Exactly solvable pieces for the SU(6) Heisenberg model on the kagome lattice with fully connected hexagons, J = (2/3, 1, 2/3)

SU(6) spins, each with six colours, sit on the infinite kagome lattice with fully connected hexagons. Its 2D cell has three sites (A1 to A3), and A2(0,−1) is A2 shifted by (0,−1) cells. Each cell's 15 bonds form three symmetry classes:
class 1, J₁ = 2/3: A1–A2, A1–A2(0,−1), A1–A3, A1–A3(1,−1), A2–A3, A2–A3(1,0) (making a connected net)
class 2, J₂ = 1: A1–A2(−1,0), A1–A2(1,−1), A1–A3(1,0), A1–A3(0,−1), A2–A3(0,1), A2–A3(1,−1) (second neighbours, making separate nets)
class 3, J₃ = 2/3: A1–A1(1,0), A2–A2(1,−1), A3–A3(0,1) (diameters of the hexagons, making chains)
H = Σ J Pᵢⱼ counts each bond once, and Pᵢⱼ swaps two sites' colours. Bound the ground-state energy per site, e.

Decimal bounds are rounded outwards (lower ones down, upper ones up). Gaps and percentages come from the printed numbers.

Let pₖ be the mean of ⟨P⟩ over class k. The classes have 2, 2 and 1 bonds per site, so e = (4/3)p₁ + 2p₂ + (2/3)p₃. An operator inequality on a small piece, averaged over its symmetry copies, constrains p₁, p₂ and p₃ in any state. Minimizing e under such constraints gives a lower bound. A piece's sites are numbered as listed. The sum C of all swaps within a set equals Σ (column − row) over the boxes of its Young diagram, which has at most six rows, and subsets' diagrams combine by the Littlewood–Richardson rule. Diagrams are given by row lengths, in the order of the C terms.

Single bonds allow −1 ≤ p₁, p₂, p₃ ≤ 1, so e ≥ −4, with the optimum p = (−1, −1, −1).

Stars.
(a) On the ten-arm star {A1, A2, A3, A1(1,0), A1(−1,0), A2(−1,0), A2(0,−1), A3(1,0), A3(0,−1), A2(1,−1), A3(1,−1)}, P₁₂+P₁₃+P₁₄+P₁₅+P₁₆+P₁₇+P₁₈+P₁₉+P₁,₁₀+P₁,₁₁ = C(1…11) − C(2…11) has minimum −5, at [2⁵,1] [2⁵] (C = −20, −15), [3,2³,1,1] [3,2³,1] (C = −15, −10), [3,3,2,1³] [3,3,2,1,1] (C = −12, −7) and others, and next −4. Its bonds 1–2, 1–3, 1–7, 1–11 (class 1), 1–6, 1–8, 1–9, 1–10 (class 2) and 1–4, 1–5 (class 3) give 4p₁ + 4p₂ + 2p₃ ≥ −5, which the last optimum's −10 violates.
By p₂ ≥ −1 and (a), e = (2/3)p₂ + (1/3)(4p₁ + 4p₂ + 2p₃) ≥ −2/3 − 5/3 = −7/3, now at p = (−1/4, −1, 0).

Simplices gain nothing, as p = (−1/4, −1, 0) still satisfies all 7 inequalities kept for these pieces, which aren't listed here.

Complete multipartite pieces.
(b) On the complete bipartite graph of 2 + 5 sites {A1, A2, A3, A1(1,0), A3(1,0), A2(1,−1), A3(1,−1)}, P₁₃+P₁₄+P₁₅+P₁₆+P₁₇+P₂₃+P₂₄+P₂₅+P₂₆+P₂₇ = C(1…7) − C(3…7) − C(1,2) has minimum −8, at [2,1⁵] [2,1³] [1,1] (C = −14, −5, −1), and next −6, for example at [2,2,1³] [2,2,1] [1,1] (C = −9, −2, −1). Its bonds 1–3, 1–7, 2–3, 2–5 (class 1), 1–5, 1–6, 2–4, 2–7 (class 2) and 1–4, 2–6 (class 3) give 4p₁ + 4p₂ + 2p₃ ≥ −8, which the last optimum's −5 satisfies.
They gain nothing, as p = (−1/4, −1, 0) still satisfies all 18 inequalities kept for these pieces. The others aren't listed here.

Pieces with weighted inner bonds.
(c) On the triangle {A1, A2, A2(1,−1)}, 2(P₁₂+P₁₃) − P₂₃ = 2C(1…3) − 3C(2,3) has minimum −3, at [1³] [1,1] (C = −3, −1) and [2,1] [2] (C = 0, 1), and next 3, for example at [2,1] [1,1] (C = 0, −1). Its bonds 1–2 (class 1), 1–3 (class 2) and 2–3 (class 3), counted with their weights, give 2p₁ + 2p₂ − p₃ ≥ −3, which the last optimum's −5/2 satisfies.
They gain nothing, as p = (−1/4, −1, 0) still satisfies all 396 inequalities kept for these pieces. The others aren't listed here.

Trial states give upper bounds.
A group of n sites, antisymmetrized in n colours, has P = −1 inside. Between groups of n and m sites with s colours in common, ⟨P⟩ = s/(nm).
Colour {A1, A3(0,−1)} with 1,2, {A2, A3, A1(0,1), A3(0,1), A2(−1,1)} with 2,3,4,5,6 and {A2(0,1), A1(0,2), A3(0,2), A1(−1,2), A2(−1,2)} with 1,3,4,5,6, and repeat by (2,−2) and (1,1). Then p₁ = (8 × (−1) + 8 × 1/10 + 8 × 4/25)/24 = −37/150, p₂ = (9 × (−1) + 4 × 1/10 + 8 × 4/25 + 2 × 1/5 + 1/2)/24 = −107/400 and p₃ = (4 × (−1) + 4 × 1/10 + 2 × 4/25 + 2 × 1/5)/12 = −6/25, so e ≤ −1843/1800 < −1.0238.
Colour {A1, A1(0,−1), A2(−1,0), A2(0,−1), A3(0,−1), A3(1,−1)} with 1,2,3,4,5,6 and {A2, A3, A1(0,1), A3(0,1), A1(−1,1), A2(−1,1)} with 1,2,3,4,5,6, and repeat by (2,−2) and (1,1). Then p₁ = (12 × (−1) + 12 × 1/6)/24 = −5/12, p₂ = (10 × (−1) + 14 × 1/6)/24 = −23/72 and p₃ = (4 × (−1) + 8 × 1/6)/12 = −2/9, so e ≤ −145/108 < −1.3425.
Random colours have e = 2/3, and the second state gains 217/108 on that.

Each row keeps the pieces above it, except in the last column. Gaps run from the exact fractions above to the −145/108 of the second state, relative to that gain.
pieces added | inequalities kept for these pieces (the strongest for each left side) | e ≥ | gap | e ≥ from these and single bonds
single bonds | 6 | −4.0000 | 132% | −4.0000
stars | 21 | −2.3334 | 49% | −2.3334
simplices | 7 | −2.3334 | 49% | −4.0000
complete multipartite pieces | 18 | −2.3334 | 49% | −3.3334
pieces with weighted inner bonds | 396 | −2.3334 | 49% | −3.1795
The last column also rests on:
  5p₁ + 8p₂ + 4p₃ ≥ −13, from weights 2 (1–3, 1–4, 1–5, 1–6, 1–7, 2–3, 2–4, 2–5, 2–6, 2–7) and −3 (1–2) on the 7-site piece {A1, A2, A3, A1(1,0), A3(1,0), A2(1,−1), A3(1,−1)}
  for complete multipartite pieces, e = (2/3)p₂ + (1/3)(4p₁ + 4p₂ + 2p₃) ≥ −2/3 − 8/3 = −10/3
  for pieces with weighted inner bonds, e = (2/39)p₂ + (2/13)(2p₁ + 2p₂ − p₃) + (8/39)(5p₁ + 8p₂ + 4p₃) ≥ −2/39 − 6/13 − 8/3 = −124/39
Of the inequalities kept in all rows together, 438 aren't printed above, as no bound in the table needs them.

So −2.3334 ≤ e ≤ −1.3425. The second state leaves slack 49/72 in p₂ ≥ −1 and 29/18 in (a). Multiplied by 2/3 and 1/3, that is 46% and 54% of the gap of 107/108. With e ≤ −145/108, single bonds and the lettered inequalities force p₂ ≤ 0.329.

Varying J₃ alone also uses:
  4p₁ + 4p₂ ≥ −5, from equal weights on the eight-arm star {A1, A2, A3, A2(−1,0), A2(0,−1), A3(1,0), A3(0,−1), A2(1,−1), A3(1,−1)}
  −p₁ + 2p₂ + 2p₃ ≥ −3, from weights 2 (1–2, 1–3) and −1 (2–3) on the triangle {A1, A1(1,0), A3(1,0)}
  −2p₁ + 5p₂ + 3p₃ ≥ −6, from weights 3 (1–2, 1–3, 1–4) and −1 (2–3, 2–4, 3–4) on the tetrahedron {A1, A1(1,0), A3(1,0), A2(1,−1)}
The bound is then a broken line:
J₃ | optimal p | e ≥
0 to 2/3 | (−1/4, −1, 0) | −7/3
2/3 to 22/21 | (−1/16, −1, −3/8) | −25/12 − (3/8)J₃
22/21 to 11/9 | (−1/11, −17/22, −17/22) | −5/3 − (17/22)J₃
11/9 to 2 | (−1/6, −7/12, −1) | −25/18 − J₃